From DQG towards DQG+T1+T2, one inequality at a time: HCS⁺, (4e, 4o)

The model geometry is linear, with these bond lengths in Å: C–S 1.48; C–H 1.10. H is the Coulomb Hamiltonian of 4 electrons in the 4 natural orbitals of a ¹A₁ CASSCF/cc-pVDZ solution, with 9 inner orbitals (7 a₁, 1 b₁, 1 b₂) kept full. This finite model is defined by its integrals in double precision, and its lower bounds say nothing about the continuum.

Orbitals (C2v labels; main atomic weights):
1 (b₁), 2 (b₂): π(C–S); S 3p 59%, C 2p 40%
3 (b₁), 4 (b₂): π*(C–S); C 2p 59%, S 3p 39%

The determinant Φ with occupations |2200⟩ lies at −435.6306 hartree. E is H's lowest singlet eigenvalue, in millihartree (mEh) from there, and −E will be called the correlation energy. Starting from the DQG lower bound, how much does each short violated inequality of type T1 or T2 buy?

Energy bounds are rounded outwards (lower ones down, upper ones up). The gaps and percentages that follow come from the printed numbers.

⟨H⟩ is linear in the one- and two-electron density matrices (the moments), so its minimum under conditions that every state obeys is a lower bound, here certified in interval arithmetic. The minimizing moments are called the optimum. With annihilators a, occupations n = a†a and their total N, ⟨B†B⟩ ≥ 0 for any linear combination B of monomials aa (D), a†a† (Q) or a†a (G). For aaa (T1) or a†aa (T2), the three-electron terms cancel in ⟨B†B + BB†⟩ ≥ 0. The moments are spin-invariant, and obey the sum rules ⟨X(N − 4)⟩ = ⟨XS_z⟩ = 0 for X = 1 or a†a.

Full CI (12 ¹A₁ functions) gives a state Ψ with the leading weights |2200⟩ 0.925, |1111⟩ 0.027, |0220⟩ 0.022, |2002⟩ 0.022, |0022⟩ 0.0020, |2020⟩ 0.00041 and occupations 1.923, 1.923, 0.077, 0.077. Ψ proves E ≤ −72.861 and is numerically exact, so a lower bound's gap to that is its own slack. DQG gives E ≥ −75.86, a gap of 4.1% of the correlation energy, and DQG+T1+T2 gives E ≥ −73.838 (1.3%, in 0.1 s). Each step below finds a few monomials that expose a violation in the last optimum, imposes the condition on all their combinations (a small block of its matrix), and minimizes again. Progress is given as a share of the way from DQG to DQG+T1+T2. Moments are uncertified, and those of the DQG optimum include the occupations 1.914, 1.914, 0.086, 0.086.

Step 1. The optimum violates T1 on orbitals 1, 2 [π(C–S)] and 4 [π*(C–S)]. Take B₁ = a₄↓a₂↑a₁↑ and B₂ = a₄↑a₂↑a₁↓ (braces are anticommutators).
rounded mean of | Ψ | DQG
{B₁†, B₁} = n₁↑n₂↑n₄↓ + (1−n₁↑)(1−n₂↑)(1−n₄↓) = 1 − n₁↑ − n₂↑ − n₄↓ + n₁↑n₂↑ + n₁↑n₄↓ + n₂↑n₄↓ | 0.0071 | 0.0065
{B₂†, B₂} = n₁↓n₂↑n₄↑ + (1−n₁↓)(1−n₂↑)(1−n₄↑) | 0.0025 | 0.0030
{B₁†, B₂} = [n₂↑ + (1−n₂↑)]a†₁↑a†₄↓a₄↑a₁↓ = a†₁↑a†₄↓a₄↑a₁↓ | 0.0041 | 0.0057
In the last column the cross term's size exceeds the Cauchy–Schwarz limit √(0.0065×0.0030) = 0.0044. For B = B₁ − B₂, ⟨B†B + BB†⟩ = 0.0065 + 0.0030 − 2×0.0057 = −0.0019, against 0.0014 in Ψ. Then E ≥ −75.78, up by 0.08, and 4.0% of the way.

Step 2. The optimum violates T1 on orbitals 1, 2 [π(C–S)] and 3, 4 [π*(C–S)]. Take B₁ = a₄↓a₂↑a₁↑ and B₂ = a₃↑a₁↓a₁↑.
rounded mean of | Ψ | after step 1
{B₁†, B₁} = n₁↑n₂↑n₄↓ + (1−n₁↑)(1−n₂↑)(1−n₄↓) = 1 − n₁↑ − n₂↑ − n₄↓ + n₁↑n₂↑ + n₁↑n₄↓ + n₂↑n₄↓ | 0.0071 | 0.0073
{B₂†, B₂} = n₁↑n₁↓n₃↑ + (1−n₁↑)(1−n₁↓)(1−n₃↑) | 0.0008 | −0.0005
{B₁†, B₂} = [n₁↑ + (1−n₁↑)]a†₂↑a†₄↓a₃↑a₁↓ = a†₂↑a†₄↓a₃↑a₁↓ | 0.0024 | 0.0035
The last column's −0.0005 for B₂ is already impossible, and the cross term makes it worse. For B = B₁ − 2B₂, ⟨B†B + BB†⟩ = 0.0073 − 4×0.0005 − 4×0.0035 = −0.0087, against 0.0007 in Ψ. Then E ≥ −75.49, up by 0.29, and 18% of the way.

Step 3. The optimum violates T1 on orbitals 1, 2 [π(C–S)] and 3, 4 [π*(C–S)]. Take B₁ = a₄↑a₁↓a₁↑ and B₂ = a₃↓a₂↑a₁↑.
rounded mean of | Ψ | after step 2
{B₁†, B₁} = n₁↑n₁↓n₄↑ + (1−n₁↑)(1−n₁↓)(1−n₄↑) = 1 − n₁↑ − n₁↓ − n₄↑ + n₁↑n₁↓ + n₁↑n₄↑ + n₁↓n₄↑ | 0.0447 | 0.0501
{B₂†, B₂} = n₁↑n₂↑n₃↓ + (1−n₁↑)(1−n₂↑)(1−n₃↓) | 0.0071 | 0.0073
{B₁†, B₂} = [n₁↑ + (1−n₁↑)]a†₁↓a†₄↑a₃↓a₂↑ = a†₁↓a†₄↑a₃↓a₂↑ | −0.0178 | −0.0205
In the last column the cross term's size exceeds the Cauchy–Schwarz limit √(0.0501×0.0073) = 0.0191. For B = B₁ + 3B₂, ⟨B†B + BB†⟩ = 0.0501 + 9×0.0073 − 6×0.0205 = −0.0072, against 0.0018 in Ψ. Then E ≥ −75.31, up by 0.18, and 27% of the way.

Step 4. The optimum violates T1 on orbitals 1, 2 [π(C–S)] and 3, 4 [π*(C–S)]. Take B₁ = a₄↓a₄↑a₁↑ and B₂ = a₄↓a₃↑a₂↑.
rounded mean of | Ψ | after step 3
{B₁†, B₁} = n₁↑n₄↑n₄↓ + (1−n₁↑)(1−n₄↑)(1−n₄↓) = 1 − n₁↑ − n₄↑ − n₄↓ + n₁↑n₄↑ + n₁↑n₄↓ + n₄↑n₄↓ | 0.0447 | 0.0497
{B₂†, B₂} = n₂↑n₃↑n₄↓ + (1−n₂↑)(1−n₃↑)(1−n₄↓) | 0.0178 | 0.0193
{B₁†, B₂} = [n₄↓ + (1−n₄↓)]a†₁↑a†₄↑a₃↑a₂↑ = a†₁↑a†₄↑a₃↑a₂↑ | −0.0282 | −0.0317
In the last column the cross term's size exceeds the Cauchy–Schwarz limit √(0.0497×0.0193) = 0.0310. For B = 2B₁ + 3B₂, ⟨B†B + BB†⟩ = 4×0.0497 + 9×0.0193 − 12×0.0317 = −0.0079, against 0.0006 in Ψ. Then E ≥ −75.20, up by 0.11, and 33% of the way.

Step 5. The optimum violates T1 on orbitals 1, 2 [π(C–S)] and 3, 4 [π*(C–S)]. Take B₁ = a₄↑a₃↓a₂↑ and B₂ = a₃↓a₃↑a₁↑.
rounded mean of | Ψ | after step 4
{B₁†, B₁} = n₂↑n₃↓n₄↑ + (1−n₂↑)(1−n₃↓)(1−n₄↑) = 1 − n₂↑ − n₃↓ − n₄↑ + n₂↑n₃↓ + n₂↑n₄↑ + n₃↓n₄↑ | 0.00247 | 0.00270
{B₂†, B₂} = n₁↑n₃↑n₃↓ + (1−n₁↑)(1−n₃↑)(1−n₃↓) | 0.00081 | 0.00062
{B₁†, B₂} = −[n₃↓ + (1−n₃↓)]a†₂↑a†₄↑a₃↑a₁↑ = −a†₂↑a†₄↑a₃↑a₁↑ | 0.00142 | 0.00166
For B = B₁ − 2B₂, the last column gives ⟨B†B + BB†⟩ = 0.00270 + 4×0.00062 − 4×0.00166 = −0.00146, against 0.00003 in Ψ. Then E ≥ −75.17, up by 0.03, and 34% of the way.

Step 6. The optimum violates T1 on orbitals 1, 2 [π(C–S)] and 3, 4 [π*(C–S)]. Take B₁ = a₄↓a₄↑a₁↑, B₂ = a₄↑a₃↑a₂↓ and B₃ = a₄↑a₂↑a₁↓.
rounded mean of | Ψ | after step 5
{B₁†, B₁} = n₁↑n₄↑n₄↓ + (1−n₁↑)(1−n₄↑)(1−n₄↓) = 1 − n₁↑ − n₄↑ − n₄↓ + n₁↑n₄↑ + n₁↑n₄↓ + n₄↑n₄↓ | 0.04474 | 0.04883
{B₂†, B₂} = n₂↓n₃↑n₄↑ + (1−n₂↓)(1−n₃↑)(1−n₄↑) | 0.00711 | 0.00853
{B₃†, B₃} = n₁↓n₂↑n₄↑ + (1−n₁↓)(1−n₂↑)(1−n₄↑) | 0.00247 | 0.00245
{B₁†, B₂} = −[n₄↑ + (1−n₄↑)]a†₁↑a†₄↓a₃↑a₂↓ = −a†₁↑a†₄↓a₃↑a₂↓ | 0.01775 | 0.02059
{B₁†, B₃} = −[n₄↑ + (1−n₄↑)]a†₁↑a†₄↓a₂↑a₁↓ = −a†₁↑a†₄↓a₂↑a₁↓ | 0.00027 | 0.00102
{B₂†, B₃} = [n₄↑ + (1−n₄↑)]a†₂↓a†₃↑a₂↑a₁↓ = a†₂↓a†₃↑a₂↑a₁↓ | 0.00027 | 0.00150
For B = 2B₁ − 5B₂ + 2B₃, the last column gives ⟨B†B + BB†⟩ = 4×0.04883 + 25×0.00853 + 4×0.00245 − 20×0.02059 + 8×0.00102 − 20×0.00150 = −0.01527, against 0.00835 in Ψ. Then E ≥ −75.16, up by 0.01, and 35% of the way.

Step 7. The optimum violates T1 on orbitals 1, 2 [π(C–S)] and 3, 4 [π*(C–S)]. Take B₁ = a₄↑a₃↑a₂↓ and B₂ = a₃↓a₃↑a₁↑.
rounded mean of | Ψ | after step 6
{B₁†, B₁} = n₂↓n₃↑n₄↑ + (1−n₂↓)(1−n₃↑)(1−n₄↑) = 1 − n₂↓ − n₃↑ − n₄↑ + n₂↓n₃↑ + n₂↓n₄↑ + n₃↑n₄↑ | 0.00711 | 0.00876
{B₂†, B₂} = n₁↑n₃↑n₃↓ + (1−n₁↑)(1−n₃↑)(1−n₃↓) | 0.00081 | 0.00078
{B₁†, B₂} = [n₃↑ + (1−n₃↑)]a†₂↓a†₄↑a₃↓a₁↑ = a†₂↓a†₄↑a₃↓a₁↑ | 0.00237 | 0.00289
In the last column the cross term's size exceeds the Cauchy–Schwarz limit √(0.00876×0.00078) = 0.00261. For B = B₁ − 3B₂, ⟨B†B + BB†⟩ = 0.00876 + 9×0.00078 − 6×0.00289 = −0.00156, against 0.00018 in Ψ. Then E ≥ −75.15, up by 0.01, and 35% of the way.

Step 8. The optimum violates T1 on orbitals 1, 2 [π(C–S)] and 3, 4 [π*(C–S)]. Take B₁ = a₄↑a₁↓a₁↑, B₂ = a₃↓a₂↑a₁↑ and B₃ = a₄↓a₃↑a₁↑.
rounded mean of | Ψ | after step 7
{B₁†, B₁} = n₁↑n₁↓n₄↑ + (1−n₁↑)(1−n₁↓)(1−n₄↑) = 1 − n₁↑ − n₁↓ − n₄↑ + n₁↑n₁↓ + n₁↑n₄↑ + n₁↓n₄↑ | 0.04474 | 0.04843
{B₂†, B₂} = n₁↑n₂↑n₃↓ + (1−n₁↑)(1−n₂↑)(1−n₃↓) | 0.00711 | 0.00860
{B₃†, B₃} = n₁↑n₃↑n₄↓ + (1−n₁↑)(1−n₃↑)(1−n₄↓) | 0.00247 | 0.00241
{B₁†, B₂} = [n₁↑ + (1−n₁↑)]a†₁↓a†₄↑a₃↓a₂↑ = a†₁↓a†₄↑a₃↓a₂↑ | −0.01775 | −0.02040
{B₁†, B₃} = [n₁↑ + (1−n₁↑)]a†₁↓a†₄↑a₄↓a₃↑ = a†₁↓a†₄↑a₄↓a₃↑ | 0.00027 | 0.00085
{B₂†, B₃} = [n₁↑ + (1−n₁↑)]a†₂↑a†₃↓a₄↓a₃↑ = a†₂↑a†₃↓a₄↓a₃↑ | −0.00027 | −0.00118
For B = 2B₁ + 5B₂ + 2B₃, the last column gives ⟨B†B + BB†⟩ = 4×0.04843 + 25×0.00860 + 4×0.00241 − 20×0.02040 + 8×0.00085 − 20×0.00118 = −0.00644, against 0.00835 in Ψ. Then E ≥ −75.14, up by 0.01, and 36% of the way.

Some later steps, taken in the same way:
step | type | the block's lowest eigenvalue | E ≥ | of the way | gap over −E
10 | T1 | −0.00033 | −75.13 | 36% | 3.1%
15 | T1 | −0.000094 | −75.10 | 38% | 3.1%
20 | T1 | −0.000016 | −75.10 | 38% | 3.1%
30 | T1 | −0.000004 | −75.09 | 38% | 3.1%
32 | T1 | −0.000003 | −75.09 | 38% | 3.1%

At step 10, withdrawing the block of step 1, 2, 3, 4, 5, 6, 7 or 8 would cost under 0.01, under 0.01, under 0.01, under 0.01, 0.03, 0.01, 0.01 or under 0.01 mEh. After step 32 the search finds nothing more to add. After step 32, the whole matrices still have an eigenvalue of −0.00003 in T1 and −0.0026 in T2.